Bounds on the spin states of a triangle of two-orbital ions with eight electrons

The cluster has six orbitals and eight electrons, with model parameters in eV:
- ions A, B and C: orbitals a and b at ε = 0, with a raised by 1; U = 5, J = 0.8
Each atom has Σ εᵢnᵢ + U Σ nᵢ↑nᵢ↓, plus Kanamori's (U − 5J/2)nᵢnⱼ − 2J Sᵢ·Sⱼ + J(c†ᵢ↑c†ᵢ↓cⱼ↓cⱼ↑ + h.c.) for each pair of its orbitals. The hopping −t Σσ (c†ᵢσ cⱼσ + h.c.) has t = 0.2 for A(a)–B(a), B(a)–C(a) and A(a)–C(a); t = 0.05 for A(b)–B(b), B(b)–C(b) and A(b)–C(b).

E(S) is this finite model's lowest energy with total spin S, measured from 27.6 eV, the rounded minimum without hopping. Which spin is lowest, and how much of the Hilbert space does a proof need?

Bounds are rounded outwards (lower ones down, upper ones up, after a tiny safety margin that can shift even round values). Unless stated otherwise, differences and percentages come from the printed numbers.

Write n(s) for an atom with n electrons and spin s. The atomic multiplets used below are
- A, B and C: 1(1/2) at 0 and 1; 2(1) at 3.6; 2(0) at 4.719, 5.2 and 7.281; 3(1/2) at 12 and 13; 4(0) at 24

Sort the states of spin S into classes by the multiplet on each atom, merging classes that differ by a symmetry of the bond pattern. If a state's parts have lengths xₖ, then ⟨H⟩ ≥ Σ fₖxₖ² − 2Σ τₖₗxₖxₗ, where fₖ is class k's atomic energy and τₖₗ, for l < k, is the norm of the hopping between two classes. So this comparison matrix's lowest eigenvalue bounds E(S) from below. H also conserves the parity of the electron count in each of {A(a), B(a), C(a)} and {A(b), B(b), C(b)}, so each parity sector can have its own matrix, and E(S) is at least the least of their bounds. Numerically a lowest state lies in (odd, odd) for S = 0, 1 and 2. There the matrix has 10 classes for S = 0, 10 classes for S = 1 and two classes for S = 2. Hopping within a class lowers f by the amount shown.

class | A B C | f | τ to earlier rows, S = 0 | τ to earlier rows, S = 1 | τ to earlier rows, S = 2 | x² at the bound, S = 0 | true weight
1 | 3(1/2) 3(1/2) 2(1) | 0 | 0.0500 within | 0.0500 within | 0.0500 within | 0.965 | 0.979
2 | 3(1/2) 3(1/2) 2(0) | 1.6 | 0.0750 to 1, 0.0500 within | 0.0707 to 1, 0.0250 within | no such state | 0.005 | <10⁻⁵
3 | 3(1/2) 3(1/2) 2(1) | 2 | 0.200 within | 0.200 within | 0.200 within | 0.00002 | <10⁻⁵
4 | 3(1/2) 3(1/2) 2(0) | 2.119 | 0.327 to 1, 0.189 to 2, 0.0287 to 3, 0.184 within | 0.267 to 1, 0.189 to 2, 0.0234 to 3, 0.184 within | no such state | 0.027 | 0.018
5 | 3(1/2) 3(1/2) 2(0) | 3.6 | 0.300 to 3, 0.0165 to 4, 0.200 within | 0.283 to 3, 0.0165 to 4, 0.100 within | no such state | <10⁻⁵ | <10⁻⁵
6 | 3(1/2) 3(1/2) 2(0) | 4.681 | 0.115 to 1, 0.0662 to 2, 0.0817 to 3, 0.0716 to 4, 0.0472 to 5, 0.0664 within | 0.0936 to 1, 0.0662 to 2, 0.0667 to 3, 0.0716 to 4, 0.0472 to 5, 0.0664 within | no such state | 0.0008 | 0.0005
7 | 4(0) 2(1) 2(0) | 4.719 | no such state | 0.377 to 1, 0.0331 to 3, 0.250 to 4 | no such state | – | –
8 | 4(0) 2(0) 2(0) | 6.319 | 0.377 to 2, 0.250 to 4, 0.0331 to 5 | no such state | no such state | 0.0001 | 0.00002
9 | 4(0) 2(1) 2(0) | 7.281 | no such state | 0.132 to 1, 0.0944 to 3, 0.250 to 6 | no such state | – | –
10 | 4(0) 3(1/2) 1(1/2) | 8.4 | 0.346 to 1, 0.200 to 2, 0.0472 to 4, 0.0165 to 6, 0.236 to 8, 0.200 within | 0.283 to 1, 0.200 to 2, 0.0472 to 4, 0.0165 to 6, 0.236 to 7, 0.0828 to 9, 0.200 within | no such state | 0.002 | 0.002
11 | 4(0) 2(0) 2(0) | 8.881 | 0.132 to 2, 0.0944 to 5, 0.250 to 6, 0.0828 to 10 | no such state | no such state | <10⁻⁵ | <10⁻⁵
12 | 4(0) 3(1/2) 1(1/2) | 10.4 | 0.0866 to 3, 0.0662 to 4, 0.0500 to 5, 0.189 to 6, 0.0828 to 8, 0.236 to 11, 0.0500 within | 0.0707 to 3, 0.0662 to 4, 0.0500 to 5, 0.189 to 6, 0.0828 to 7, 0.236 to 9, 0.0500 within | no such state | <10⁻⁵ | <10⁻⁵

With their entries unrounded, the matrices' lowest eigenvalues are at least −0.1294, −0.1423 and −0.0501. Next, keep all states below a cut in f. Alone they give an upper bound. Keeping their coupling to the rest, whose own block is replaced by floors from its comparison matrix, gives a lower bound. For S = 0 the cuts keep 3, 30, 54 and 93 of 105 states. The last row is a verified diagonalization, and the others took 0.3 s in all.

method | E(0) | E(1) | E(2)
classes by charge alone | ≥ −0.2019 | ≥ −0.1555 | ≥ −0.0840
classes by multiplet | ≥ −0.1294 | ≥ −0.1423 | ≥ −0.0501
classes by multiplet and parity | ≥ −0.1294 | ≥ −0.1423 | ≥ −0.0501
cut at 1 eV | [−0.1293, −0.0499] | [−0.1422, −0.0499] | [−0.0501, −0.0499]
cut at 3 eV | [−0.1120, −0.0945] | [−0.1103, −0.0754] | [−0.0501, −0.0499]
cut at 6 eV | [−0.1119, −0.0969] | [−0.1086, −0.1020] | [−0.0501, −0.0499]
cut at 10 eV | [−0.1119, −0.1118] | [−0.1083, −0.1082] | [−0.0501, −0.0499]
all states | [−0.11183, −0.11182] | [−0.10827, −0.10826] | [−0.05001, −0.04999]

For S = 0 the multiplet bound in the sector shown misses the last row's upper end by 0.01758 eV, or 16% of |E(0)|, which measures the gain from hopping. Making the true state's couplings between classes all negative accounts for 4% of the unrounded slack; that part is interference around loops of classes. The ground state is a singlet, and the triplet is 3.55 to 3.57 meV higher. Given its upper bound, the rows down to the cut at 3 eV already exclude the other spins shown. Comparing the bounds by multiplet and parity with each other would wrongly favour S = 1.

With every hopping scaled, the bound by multiplet and parity and a numerical eigenvector give these brackets.

factor | E(0) | E(1) | E(2) | width/|E(0)|
0.25 | [−0.01707, −0.01663] | [−0.0178, −0.0159] | [−0.01251, −0.01249] | 2.6%
0.5 | [−0.0439, −0.0411] | [−0.0467, −0.0392] | [−0.02501, −0.02499] | 6.8%
1.5 | [−0.262, −0.207] | [−0.293, −0.208] | [−0.07501, −0.07499] | 27%
2 | [−0.444, −0.324] | [−0.497, −0.339] | [−0.10001, −0.09999] | 37%